The magnetization curve of a spin-½ Heisenberg branched chain with four sites and one pendant spin per cell

Each cell n ∈ ℤ has spins aₙ, bₙ, cₙ and dₙ of length ½ (ħ = 1), and

H = H₀ − h Sᶻ_total, with H₀ = Σₙ [aₙ·bₙ + aₙ·aₙ₊₁ + bₙ·cₙ + cₙ·dₙ].

Bound M, the ground state's Sᶻ per cell, for h ≥ 0.

Bounds on energies, M and h are rounded outwards (lower ones down, upper ones up). Widths come from the printed bounds.

Let e(h) be the ground-state energy per cell. At h = 1.5, the translates of

K = a₁·b₁ + a₁·a₂ + b₁·c₁ + c₁·d₁ − 1.1 aᶻ₁ − 0.4 aᶻ₂ − 1.5 bᶻ₁ − 1.5 cᶻ₁ − 1.5 dᶻ₁

add up to H. The lowest sectors of K begin at −1.515 for total Sᶻ = −½ (10 states), −2.620 for ½ (10), −2.6422 for 3/2 (5) and −2 for 5/2 (1). So e(1.5) ≥ −2.643.

Below, L ≤ e comes in the same way from clusters of up to ten spins, with the best added operator that cancels between translates. These are separate certificates, which are not printed, and L(1.5) = −2.484 improves on the bound from K. A matrix-product state with ⟨H₀⟩ ≤ ε and magnetization m (both rounded safely) gives e ≤ U = ε − hm, rounded up. Reversing all spins shows that M ≥ 0 for h > 0. A ground state at h is a trial state at h′, so (h′ − h)M ≤ U(h) − L(h′), and the best h′ on each side gives the last column. A cluster certificate proves M = 2 for h > 2.667.

h | ε | m | U | L | proved M
0 | −1.7473 | 0 | −1.7473 | −1.773 | within ±0.13
0.25 | −1.7236 | 0.1026 | −1.7492 | −1.778 | 0 to 0.49
0.5 | −1.6175 | 0.4025 | −1.8187 | −1.871 | 0.16 to 0.63
0.75 | −1.552 | 0.5106 | −1.9349 | −1.994 | 0.31 to 0.71
1 | −1.4893 | 0.582 | −2.0713 | −2.133 | 0.40 to 0.83
1.25 | −1.3397 | 0.7124 | −2.2302 | −2.288 | 0.47 to 1.02
1.5 | −0.9495 | 1 | −2.4495 | −2.484 | 0.64 to 1.49
1.75 | −0.1662 | 1.4839 | −2.763 | −2.821 | 1.11 to 1.73
2 | 0.1204 | 1.6388 | −3.1572 | −3.232 | 1.34 to 1.80
2.25 | 0.299 | 1.7229 | −3.5775 | −3.645 | 1.51 to 1.85
2.5 | 0.5353 | 1.8221 | −4.0199 | −4.058 | 1.59 to 1.93
2.75 | 1 | 2 | −4.5 | −4.5 | 2

The trial magnetization rises at every step of this grid until it saturates.

At h = 1.25, the rows 0.5 and 1.5 give (−1.871 + 2.2302)/0.75 ≤ M ≤ (−2.2302 + 2.484)/0.25. That interval depends on the cluster (a run of sites in the order a₁, b₁, c₁, d₁, a₂, …) as follows. The row a₁…a₂ beats the −2.643 of K on the same cluster, because K has only simple weights and no other added operator.

best of up to three clusters of each length, by the sum of both L | L(0.5) | L(1.5) | M(1.25) | width, as a part of saturation | time
a₁…a₂ | −2.11 | −2.641 | 0.16 to 1.65 | 75% | 0.09 s
a₁…b₂ | −2.07 | −2.613 | 0.21 to 1.54 | 67% | 0.1 s
d₁…b₃ | −2.069 | −2.612 | 0.21 to 1.53 | 66% | 0.2 s
a₁…d₂ | −2.068 | −2.611 | 0.21 to 1.53 | 66% | 0.3 s
a₁…a₃ | −1.872 | −2.485 | 0.47 to 1.02 | 28% | 2 s
first table (up to 10 spins) | −1.871 | −2.484 | 0.47 to 1.02 | 28% | 8 s

The rounded table can't prove an exactly flat plateau, but it limits how wide one can be. A state of magnetization M has ⟨H₀⟩ ≥ L + hM for every row of the first table. To be a ground state it must lie at or below every trial energy, which is possible only between the fields listed here for chosen values of M.

M | ⟨H₀⟩ ≥ | lowest h | highest h
0 | −1.773 | 0 | (−1.6175 + 1.773)/0.4025 ≤ 0.39
1 | −0.984 | (−0.984 + 1.3397)/(1 − 0.7124) ≥ 1.23 | (−0.1662 + 0.984)/(1.4839 − 1) ≤ 1.70